Freezing one spin at a time: a lower bound for an acyclic C₁₂H₁₄ dication in the Hubbard model

The neutral parent is C₁₂H₁₄, with the SMILES [CH2]C(=C)C=C(C=CC=C)C([CH2])=C. Its 12 carbons, numbered in that order, have one π orbital each, and the 11 bonds are 1–2–3, 4–5–6–7–8–9, 10–11, 2–4, 5–10 and 10–12. The Hamiltonian is H = −t Σ hᵢⱼ + U Σ nᵢ↑nᵢ↓, where hᵢⱼ = Σσ (c†ᵢσ cⱼσ + h.c.) hops along a bond. Here t = 1 and U = 2, so energies are in units of t.

We bound E₀, the lowest energy of this finite lattice model with 10 π electrons, from below using only 12×12 matrices.

Bounds are rounded outwards (lower ones down, upper ones up), unless marked “about”. Gaps and percentages come from the printed numbers.

The Hückel levels are ±2.173, ±1.683, ±1.557, ±0.938, ±0.374 and 0 (twice), so 10 free electrons close a shell below a gap of 0.374. Minimizing the one-body part and the interaction separately gives about −13.45. From above, the best determinant found, with Sᶻ = 1, gives −9.287 and a Lanczos vector of spin 0 over 627,264 determinants gives E₀ ≤ −9.904, a correlation energy of 0.617.

Every multiplet has a state with five electrons of each spin. Write H = H↑ + H↓, where H↑ has the up spins' one-body terms and half of the interaction. The down electrons don't move in H↑ (a Falicov–Kimball model), so its minimum is found by freezing them on five atoms, raising those by 1, and filling the lowest five levels. H↓ has the same minimum. There are 792 patterns, in 428 symmetry classes, and all were bounded in interval arithmetic in 0.04 s. These are the lowest eight and the highest two. A bond is cut if just one of its ends holds a frozen electron.

frozen on | equivalent patterns | bonds cut | moving electrons there | energy ≥
{1, 3, 4, 11, 12} | 1 | 6 | 0.89 | −5.5479
{1, 3, 9, 11, 12} | 1 | 5 | 0.89 | −5.5459
{1, 3, 6, 11, 12} | 1 | 6 | 0.92 | −5.5300
{1, 3, 8, 11, 12} | 1 | 6 | 0.95 | −5.5117
{1, 3, 7, 11, 12} | 1 | 6 | 0.97 | −5.5000
{1, 7, 9, 11, 12} | 2 | 6 | 0.87 | −5.4753
{1, 3, 5, 11, 12} | 1 | 7 | 1.02 | −5.4732
{1, 3, 4, 6, 11} | 2 | 7 | 0.89 | −5.4664
{2, 5, 6, 7, 10} | 1 | 7 | not unique | −4.5393
{5, 6, 7, 8, 10} | 1 | 4 | not unique | −4.5378

With {1, 3, 4, 11, 12} frozen, the filled levels are −1.998, −1.517, −1.251, −0.745 and −0.037, and the next is 0.736. Before rounding, the filled levels add up to the table's first energy, so E₀ ≥ 2×(−5.5479) = −11.0958. That closes 66% of the distance from −13.45 to the upper bound and leaves 193% of the correlation energy.

Nothing yet makes the frozen and the moving electrons share one density, as the two spins do at Sᶻ = 0 in any multiplet. Adding Σ wᵢ(nᵢ↑ − nᵢ↓) to H↑ and subtracting it from H↓ leaves H unchanged, and keeps the halves mirror images. A moving electron now pays wᵢ and a frozen one −wᵢ. The table gives mean densities per spin and atom for the pattern above, each rounded on its own, and tuned values of w, with w₁ = 0.

equivalent atoms | frozen | moving | trial state | w
1, 3 | 1 | 0.14 | 0.32 | 0
2 | 0 | 0.64 | 0.43 | 0.18
4 | 1 | 0.26 | 0.48 | 0.11
5 | 0 | 0.62 | 0.47 | 0.16
6 | 0 | 0.49 | 0.49 | 0.12
7 | 0 | 0.61 | 0.48 | 0.12
8 | 0 | 0.50 | 0.49 | 0.16
9 | 0 | 0.60 | 0.49 | 0.1
10 | 0 | 0.64 | 0.42 | 0.19
11, 12 | 1 | 0.18 | 0.30 | 0.01

lowest patterns now | bonds cut | filled levels' sum ≥ | Σw over the pattern | energy ≥
{4, 6, 7, 9, 11} | 6 | −4.6911 | 0.46 | −5.1511
{1, 2, 5, 8, 11} | 8 | −4.6372 | 0.51 | −5.1472
{1, 2, 8, 10, 11} | 6 | −4.6062 | 0.54 | −5.1462
{1, 4, 6, 7, 9} | 6 | −4.6941 | 0.45 | −5.1441
{1, 3, 4, 7, 9} | 7 | −4.8136 | 0.33 | −5.1436
{1, 4, 8, 10, 11} | 7 | −4.6729 | 0.47 | −5.1429

So E₀ ≥ 2×(−5.1511) = −10.3022, and the gap shrinks by 67%, to 65% of the correlation energy. For other U and electron numbers N the same steps give:

U | N | a lowest pattern at w = 0 | bonds cut | E₀ ≥ | with tuned w | E₀ ≤ (determinant)
−4 | 10 | {2, 5, 7, 9, 10} | 10 | −27.074 | −26.847 | −24.814
0.5 | 10 | {1, 3, 4, 11, 12} | 6 | −12.745 | −12.428 | −12.332
4 | 10 | {1, 3, 9, 11, 12} | 5 | −9.726 | −8.754 | −6.663
8 | 10 | {1, 3, 9, 11, 12} | 5 | −8.420 | −7.434 | −4.730
16 | 10 | {1, 3, 9, 11, 12} | 5 | −7.530 | −6.861 | −4.121
2 | 8 | {1, 3, 11, 12} | 4 | −11.485 | −10.547 | −9.819
2 | 12 | {1, 3, 4, 6, 8, 10} | 11 | −9.618 | −9.618 | −8.282